A particle in a wavy disc with the harmonic 3

A hard wall follows (0.8ρ cos t, ρ sin t), with ρ = 1 + 0.15 cos 3t. Bound the lowest eigenvalue λ of the continuum −∇² inside.

Bounds, including those on the sums u and v, are rounded outwards (lower ones down, upper ones up). Percentages come from the printed bounds.

The area is 0.809π, so Faber–Krahn gives λ ≥ 7.148. In polar coordinates, these two sums solve −∇²ψ = k²ψ exactly, for k = 2.71 and 2.89:

u = J₀(2.71r) + 0.11 J₁(2.71r) cos θ − 0.32 J₂(2.71r) cos 2θ + 0.88 J₃(2.71r) cos 3θ
v = J₀(2.89r) + 0.12 J₁(2.89r) cos θ − 0.25 J₂(2.89r) cos 2θ + 0.74 J₃(2.89r) cos 3θ

Along the part of the wall that symmetry doesn't repeat, with each term rounded to five decimals and left out if that gives zero:

t | r, θ | u on the wall | v on the wall
0° | 0.920, 0.0° | −0.04500 + 0.05486 − 0.14243 + 0.18949 = 0.05692 | −0.12400 + 0.05448 − 0.11637 + 0.18228 = −0.00361
15° | 0.901, 18.5° | −0.01951 + 0.05327 − 0.11180 + 0.10253 = 0.02449 | −0.09914 + 0.05342 − 0.09171 + 0.09888 = −0.03855
30° | 0.854, 35.8° | 0.04723 + 0.04790 − 0.04201 − 0.04823 = 0.00489 | −0.03297 + 0.04910 − 0.03479 − 0.04680 = −0.06546
45° | 0.809, 51.3° | 0.11386 + 0.03826 + 0.02766 − 0.12755 = 0.05223 | 0.03440 + 0.03992 + 0.02310 − 0.12445 = −0.02703
60° | 0.811, 65.2° | 0.11181 + 0.02566 + 0.08186 − 0.13718 = 0.08215 | 0.03231 + 0.02676 + 0.06833 − 0.13383 = −0.00643
75° | 0.883, 77.9° | 0.00606 + 0.01203 + 0.12547 − 0.10255 = 0.04101 | −0.07395 + 0.01217 + 0.10332 − 0.09914 = −0.05760
90° | 1.000, 90.0° | −0.14685 + 0.15056 = 0.00371 | −0.22054 + 0.12070 = −0.09984
105° | 1.093, 102.1° | −0.24657 − 0.00815 + 0.14165 + 0.15739 = 0.04432 | −0.30879 − 0.00700 + 0.11060 + 0.14725 = −0.05794
120° | 1.097, 114.8° | −0.25075 − 0.01610 + 0.10075 + 0.25785 = 0.09175 | −0.31228 − 0.01375 + 0.07855 + 0.24104 = −0.00644
135° | 1.002, 128.7° | −0.14873 − 0.03004 + 0.03308 + 0.20309 = 0.05740 | −0.22227 − 0.02829 + 0.02651 + 0.19299 = −0.03106
150° | 0.854, 144.2° | 0.04723 − 0.04790 − 0.04201 + 0.04823 = 0.00555 | −0.03297 − 0.04910 − 0.03479 + 0.04680 = −0.07006
165° | 0.728, 161.5° | 0.23878 − 0.06031 − 0.08865 − 0.06215 = 0.02767 | 0.16357 − 0.06460 − 0.07499 − 0.06118 = −0.03720
180° | 0.680, 180.0° | 0.31509 − 0.06401 − 0.10125 − 0.09235 = 0.05748 | 0.24400 − 0.06945 − 0.08624 − 0.09135 = −0.00304

A fine grid with a bound on the second derivative proves u ≥ 0.0026 and v ≤ −0.0030 on the whole wall. As v(0) = 1, a nodal domain of v lies inside, so λ ≤ 2.89² = 8.3521. If u were negative somewhere inside, that nodal domain would have the level 2.71², and so by Faber–Krahn an area of at least 0.7874π. For r ≤ 0.2, |Jₘ(x)| ≤ (x/2)ᵐ/m! gives u ≥ J₀(0.542) − 0.045 > 0. The remaining area 0.769π is too small. So u is positive, and by Barta λ ≥ 2.71² = 7.3441. Linear programs for the coefficients, which must leave a margin for the gaps in the grid, give:

highest order | lower | upper | gap/upper | time
0 | 4.7 | 12.6 | 63% | 0.2 s
1 | 5.07 | 10.00 | 49% | 0.4 s
2 | 5.69 | 9.99 | 43% | 0.4 s
4 | 7.38 | 8.30 | 11% | 0.5 s
7 | 7.66 | 8.00 | 4.3% | 0.7 s
11 | 7.75 | 7.90 | 1.9% | 0.8 s
17 | 7.810 | 7.843 | 0.42% | 1.1 s

The best lower bound, 7.810, beats Faber–Krahn by 9.3%.